A lower bound on the ²S energy of Sc¹⁶⁺, starting from three moments of the distance between electrons

In Sc¹⁶⁺, N = 5 electrons move around a fixed nucleus of charge Z = 21. In atomic units their nonrelativistic Hamiltonian is H = Σ h_i + Σ 1/r_ij, with h = −½∇² − Z/r and the second sum over the 10 pairs. We bound E, the lowest energy with total spin S = 1/2, orbital angular momentum L = 0 and even parity, in the continuum and not just in a basis set. H conserves those and the z components of S and L, so we fix them all. States and levels of H always mean those of this sector. Working is shown rounded, but the final bounds have been verified in interval arithmetic from the exact integrals. Bounds on E are rounded outwards, and the windows between them come from the printed numbers. Some other working uses unrounded values, so its last digits may not match, and a number printed as zero may only be small.

Shells and pairs
The levels of h are −Z²/2n², which is −220.5 for the K shell (1s) and −55.125 for the L shell (2s and 2p). Call everything orthogonal to them external, or X. There h ≥ −Z²/18 = −24.5. The lowest occupation of the shells is K²L³, with a one-electron energy of −(11/8)Z² = −606.375. Its only ²S term comes from the configuration 1s² 2s 2p².

The mean of any function of r₁₂ in a pair state is a combination of the direct and exchange radial integrals F^k and G^k of its k-th Legendre component. For Z = 1 these are:
integral | r₁₂ | 1/r₁₂ | 1/r₁₂²
F⁰(1s,1s) | 35/16 | 5/8 | 2/3
F⁰(1s,2s) | 1007/162 | 17/81 | 0.09007
G⁰(1s,2s) | −896/19683 | 16/729 | 512/10935
F⁰(1s,2p) | 2549/486 | 59/243 | 0.08833
G¹(1s,2p) | −896/2187 | 112/2187 | 256/3645
F⁰(2s,2s) | 2167/256 | 77/512 | 4/105
F⁰(2s,2p) | 2001/256 | 83/512 | 17/420
G¹(2s,2p) | −837/256 | 45/512 | 3/56
F⁰(2p,2p) | 1815/256 | 93/512 | 11/210
F²(2p,2p) | −165/256 | 45/512 | 2/21

They scale as 1/Z, Z and Z². Here are the pair states at Z = 21, with the mean number of pairs that the ²S term has in each.
pair | number | integrals | ⟨r₁₂⟩ | ⟨1/r₁₂⟩ | ⟨1/r₁₂²⟩
1s² ¹S | 1 | F⁰ | 0.1042 | 13.12 | 294.0
1s2s ¹S | 1/2 | F⁰ + G⁰ | 0.2938 | 4.868 | 60.37
1s2s ³S | 3/2 | F⁰ − G⁰ | 0.2982 | 3.947 | 19.07
1s2p ¹P° | 1 | F⁰ + (1/3)G¹ | 0.2433 | 5.457 | 49.28
1s2p ³P° | 3 | F⁰ − (1/3)G¹ | 0.2563 | 4.740 | 28.63
2s² ¹S | 0 | F⁰ | 0.4031 | 3.158 | 16.80
2s2p ¹P° | 1/2 | F⁰ + (1/3)G¹ | 0.3203 | 4.020 | 25.73
2s2p ³P° | 3/2 | F⁰ − (1/3)G¹ | 0.4241 | 2.789 | 9.975
2p² ¹S | 1 | F⁰ + (2/5)F² | 0.3253 | 4.553 | 39.90
2p² ³P | 0 | F⁰ − (1/5)F² | 0.3438 | 3.445 | 14.70
2p² ¹D | 0 | F⁰ + (1/25)F² | 0.3364 | 3.888 | 24.78
The pairs 2s² ¹S and 2p² ¹S have the same symmetry. The element between them, −G¹(2s,2p)/√3, is 0.08989 for r₁₂ and −1.066 for 1/r₁₂.

The upper bound
Summed over the pairs, the repulsion is 13.12 + (1/2)·4.868 + (3/2)·3.947 + 5.457 + 3·4.740 + (1/2)·4.020 + (3/2)·2.789 + 4.553 = 51.9, so the hydrogenic state has the energy −554.5. With Z − q in place of Z in its orbitals, it has −(11/8)(Z² − q²) + 2.472(Z − q). That is least at q = 0.899, and gives E ≤ −555.5. Hydrogenic orbitals with the separate charges 20.6 for 1s, 19.6 for 2s and 18.6 for 2p, made orthogonal in order of n, give E ≤ −556.4.

A first lower bound
Bazley's inequality says that 1/r₁₂ ≥ Π(Π r₁₂ Π)⁻¹Π for any projector Π on pair states. For each pair we may choose Π according to where the other electrons are, since that commutes with everything that acts on the pair. Take Π to project on the KK, KL or LL pair states, whichever makes the number of K electrons 2. The resulting Hamiltonian conserves the occupation of the shells. With two K electrons, each pair within the K and L shells keeps a repulsion of 1/⟨r₁₂⟩. The exception is 2s² ¹S with 2p² ¹S, whose 2 × 2 matrix has to be inverted. That gives them 2.644 and 3.276, with −0.7305 between them. All other pairs keep nothing.

In K²L³ the repulsion kept is 9.600 + (1/2)·3.403 + (3/2)·3.354 + 4.111 + 3·3.902 + (1/2)·3.122 + (3/2)·2.358 + 3.276 = 40.5, which gives an energy of −565.9. In K²L²X, the K and L electrons must have spin 0 or 1. Of such terms, 1s² 2s² with 1s² 2p² ¹S keeps the least repulsion, 9.600 + 3.403 + 3·3.354 + 2.644 = 25.7 in 1s² 2s², likewise 28.7 in 1s² 2p², and −0.7 between them. The lower eigenvalue of that matrix is 25.5. In the same way, each other occupation that occurs in the sector has a floor under its energy.
occupation | one-electron energy ≥ | lowest term | repulsion kept | floor
K²L²X | −575.8 | 1s² 2s² with 1s² 2p² ¹S | 25.5 | −550.2
K²LX² | −545.1 | 1s² 2s ²S | 16.3 | −528.8
KL⁴ | −441.0 | – | 0 | −441.0
KL³X | −410.4 | – | 0 | −410.4
KL²X² | −379.8 | – | 0 | −379.8
L⁵ | −275.6 | – | 0 | −275.6
L⁴X | −245.0 | – | 0 | −245.0
L³X² | −214.4 | – | 0 | −214.4
Of the remaining occupations that symmetry doesn't rule out, K²X³ has the lowest floor, −504.9.
Every floor is higher, so E ≥ −565.9.

Spending the spare energy
The other occupations have energy to spare, and we can trade it for more repulsion in the lowest one. Write V = 1/r₁₂, W = Π(Π r₁₂ Π)⁻¹Π and Q = 1 − Π. Bazley's inequality loses Δ = ΠVΠ − W. For any operator Y, expanding (1 − r₁₂Y)†V(1 − r₁₂Y) ≥ 0 gives V ≥ Y + Y† − Y†r₁₂Y. With Y = (1 − τ)W + τVΠ, that is V ≥ ΠVΠ − (1 − τ)²Δ + τ(QVΠ + ΠVQ). The last term takes the pair out of Π, and we remove it by completing a square with any κ > 0:
V ≥ ΠVΠ − (1 − τ)²Δ − τ²σ²/κ − κQ, where σ² = ΠV²Π − (ΠVΠ)².
The best τ is Δκ/(Δκ + σ²), which recovers τΔ. In return, a pair that is outside Π now attracts with strength κ. We use this only where the other electrons' shells are those of K²L³ less a pair in Π, with its own κ and τ for KK, KL and LL pairs, and keep Bazley's inequality elsewhere.

For example, 1s2p ³P° has Δ = 4.740 − 1/0.2563 = 0.838 and σ² = 28.63 − 4.740² = 6.16. For small κ a class of pairs recovers about κΔ²/σ². Q can be divided as well. Let a pair with both electrons external pay κ′ in place of κ. If σ′² is the share of σ² that comes from such states, then σ²/κ becomes (σ² − σ′²)/κ + σ′²/κ′. Finding σ′² takes further exact integrals, beyond the three moments. Summed over the pairs:
pairs | Δ | σ² | σ′² | Δ²/σ²
KK | 3.52 | 122 | 84.5 | 0.10
KL | 5.48 | 61.5 | 22.8 | 0.49
LL | 2.37 | 26.1 | 18.3 | 0.22

Each other occupation pays for every pair whose removal leaves the same shells as removing a pair from K²L³. Its spare energy, the height of its floor above −565.9, has to cover both that payment and the gain in the bound.
occupation | spare energy | payment
K²L²X | 15.6 | 2κ_KL + 2κ_LL
K²LX² | 37.1 | κ′_LL
KL⁴ | 124.9 | 4κ_KK + 6κ_KL
KL³X | 155.5 | κ_KK + 3κ_KL
KL²X² | 186.1 | κ′_KL
L⁵ | 290.2 | 10κ_KK
L⁴X | 320.9 | 4κ_KK
L³X² | 351.5 | κ′_KK

The occupation with the least to spare for each payment is K²L²X. A unit of its spare energy buys at first 0.49/2 = 0.24 from KL pairs or 0.22/2 = 0.11 from LL pairs, if κ′ = κ. It pays nothing for KK pairs, so only the other occupations limit κ_KK. We optimize the prices in several forms, to two digits, and note which occupation has the least left over.
form | κ_KK | κ_KL | κ_LL | κ′_KK | κ′_KL | κ′_LL | least left over | gain
all equal | 3.3 | 3.3 | 3.3 | 3.3 | 3.3 | 3.3 | K²L²X | 2.1
only KK pairs | 28 | 0 | 0 | 28 | 0 | 0 | L⁵ | 1.6
only KK and KL pairs | 21 | 6.1 | 0 | 21 | 6.1 | 0 | K²L²X | 3.3
only KK and LL pairs | 28 | 0 | 6.5 | 28 | 0 | 6.5 | K²L²X | 2.5
κ′ = κ in each class | 22 | 5 | 1.1 | 22 | 5 | 1.1 | K²L²X | 3.3
all free | 24 | 3.8 | 1.5 | 340 | 180 | 32 | K²L²X | 4.9

The proof
KK pairs: σ²/κ is 37.2/24 + 84.5/340 = 1.80, so take τ = 0.66 ≈ 3.52/(3.52 + 1.80). The loss is 0.34²·3.52 + 0.66²·1.80 = 1.19.
KL pairs: σ²/κ is 38.8/3.8 + 22.8/180 = 10.3, so take τ = 0.35 ≈ 5.48/(5.48 + 10.3). The loss is 0.65²·5.48 + 0.35²·10.3 = 3.58.
LL pairs: σ²/κ is 7.77/1.5 + 18.3/32 = 5.75, so take τ = 0.29 ≈ 2.37/(2.37 + 5.75). The loss is 0.71²·2.37 + 0.29²·5.75 = 1.68.
So K²L³ keeps a repulsion of 51.9 − 6.4 = 45.5, for an energy of −560.9. After paying, the lowest other floors are −550.2 − 2·3.8 − 2·1.5 = −560.8 for K²L²X, −528.8 − 32 = −560.8 for K²LX² and −441.0 − 4·24 − 6·3.8 = −559.8 for KL⁴.

Result
−561.0 ≤ E ≤ −556.4. The window of 4.6 is 8.9% of the hydrogenic state's repulsion, where Bazley's inequality alone left 9.5.